The lowest band of a two-dimensional electron in a reversing magnetic field

H = −∂²/∂x² + (−i∂/∂y − A(x))² acts in the continuum plane. The field B = A′ is −1 for x < 0, 0 for 0 < x < 2, −1 for 2 < x < 2.5 and 1 for x > 2.5, and A(0) = 0. Enclose E, the bottom of the spectrum.

Bounds are rounded outwards (lower ones down, upper ones up), and the least values of G and the parabolas' minima are rounded down. Gaps come from the printed numbers.

Here A = −x, 0, −x + 2 and x − 3 in turn. For ψ = e^(iky)f(x), the potential for f is (A − k)², with lowest level E(k). The commutator of the two velocities gives H ≥ B ≥ −1. Dropping the field altogether gives 0.

From above, take f = 10 + 3x − x² on −2 < x < 5, and 0 elsewhere.
x | ∫f² | ∫f′² | ∫Af² | ∫A²f²
−2 to 0 | 1216/15 | 158/3 | 676/15 | 4048/105
0 to 2 | 4096/15 | 14/3 | 0 | 0
2 to 2.5 | 16339/240 | 7/6 | −31979/1920 | 73753/13440
2.5 to 5 | 6625/48 | 335/6 | 3875/128 | 117125/2688
The best k is ⟨A⟩ ≈ 0.1047, with energy 0.2041 + 0.1564 − 0.0110, so E ≤ 0.350.

At k = 0, for any continuous F, expanding ∫(f′ + Ff)² ≥ 0 bounds E(k) by the least of G = F′ − F² + A².
x | F | G | least
below −0.5 | −0.44 + 0.8x | 0.6064 + 0.704x + 0.36x² | 0.262
−0.5 to −0.25 | −0.48 + 0.72x | 0.4896 + 0.6912x + 0.4816x² | 0.264
−0.25 to 0 | −0.5 + 0.64x | 0.39 + 0.64x + 0.5904x² | 0.266
0 to 0.25 | −0.5 + 0.48x | 0.23 + 0.48x − 0.2304x² | 0.230
0.25 to 0.5 | −0.48 + 0.4x | 0.1696 + 0.384x − 0.16x² | 0.255
0.5 to 0.75 | −0.44 + 0.32x | 0.1264 + 0.2816x − 0.1024x² | 0.241
0.75 to 1 | −0.41 + 0.28x | 0.1119 + 0.2296x − 0.0784x² | 0.240
1 to 1.25 | −0.41 + 0.28x | 0.1119 + 0.2296x − 0.0784x² | 0.263
1.25 to 1.5 | −0.36 + 0.24x | 0.1104 + 0.1728x − 0.0576x² | 0.236
1.5 to 1.75 | −0.36 + 0.24x | 0.1104 + 0.1728x − 0.0576x² | 0.236
1.75 to 2 | −0.43 + 0.28x | 0.0951 + 0.2408x − 0.0784x² | 0.263
2 to 2.25 | −0.43 + 0.28x | 4.0951 − 3.7592x + 0.9216x² | 0.261
2.25 to 2.5 | −0.34 + 0.24x | 4.1244 − 3.8368x + 0.9424x² | 0.262
2.5 to 2.75 | −0.44 + 0.28x | 9.0864 − 5.7536x + 0.9216x² | 0.233
2.75 to 3 | −0.88 + 0.44x | 8.6656 − 5.2256x + 0.8064x² | 0.246
3 to 3.25 | −1.12 + 0.52x | 8.2656 − 4.8352x + 0.7296x² | 0.257
3.25 to 3.5 | −1.12 + 0.52x | 8.2656 − 4.8352x + 0.7296x² | 0.254
above 3.5 | −2.45 + 0.9x | 3.8975 − 1.59x + 0.19x² | 0.571
So E(0) ≥ 0.230, against an uncertified estimate of 0.293.

Outside −3 ≤ k ≤ 2.5, |A − k| ≥ 2.5 for 0 ≤ x ≤ 2.5. Any zero of A − k then has 2.5 magnetic lengths of uniform field on each side. Cut out with Neumann ends, that oscillator starts above 0.98|B|, and the potential is higher everywhere else, so E(k) ≥ 0.98. In between, E(k) − k² is a minimum of functions linear in k, so it's concave and lies above its chords. Fine step potentials bound E(k) at each node:
k | E(k) ≥ | parabola below E back to the last node (rounded) | its minimum
−3 | 8.926 | – | –
−0.6 | 0.654 | k² + 0.1533k + 0.3860 | 0.654 at −0.6
0 | 0.293 | k² − 0.0017k + 0.2930 | 0.293 at 0
0.06 | 0.292 | k² − 0.0767k + 0.2930 | 0.291 at 0.038
0.3 | 0.346 | k² − 0.1350k + 0.2965 | 0.291 at 0.07
1.1 | 0.871 | k² − 0.7438k + 0.4791 | 0.340 at 0.37
2.5 | 0.999 | k² − 3.5086k + 3.5204 | 0.442 at 1.75
The weakest stretch, 0 to 0.06, gives E ≥ 0.291.

Finite elements at k = 0.04 give E ≤ 0.292049. Adding nodes where the bound is weakest, with each E(k) bounded to five places:
nodes | weakest k | lower | gap/max abs(B) | seconds
2 | 0.47 | −3.2 | 3.5 | 0.8
4 | 0.29 | 0.210 | 0.082 | 1
7 | 0.04 | 0.29189 | 1.6e-4 | 2
8 | 0.04 | 0.292011 | 3.8e-5 | 2
With 8 nodes, the parabolas stay above the unrounded upper bound outside [0, 0.06], so any minimizing k lies there.

At k = 0.04, ⟨x⟩ ≈ 1.43, ⟨(A − k)²⟩ ≈ 0.0927 and E″ ≈ 1.7, and the regions hold 0.11007, 0.57378, 0.12919 and 0.18696 of the state (uncertified). The band dips at least 0.707 below the bulk Landau level 1.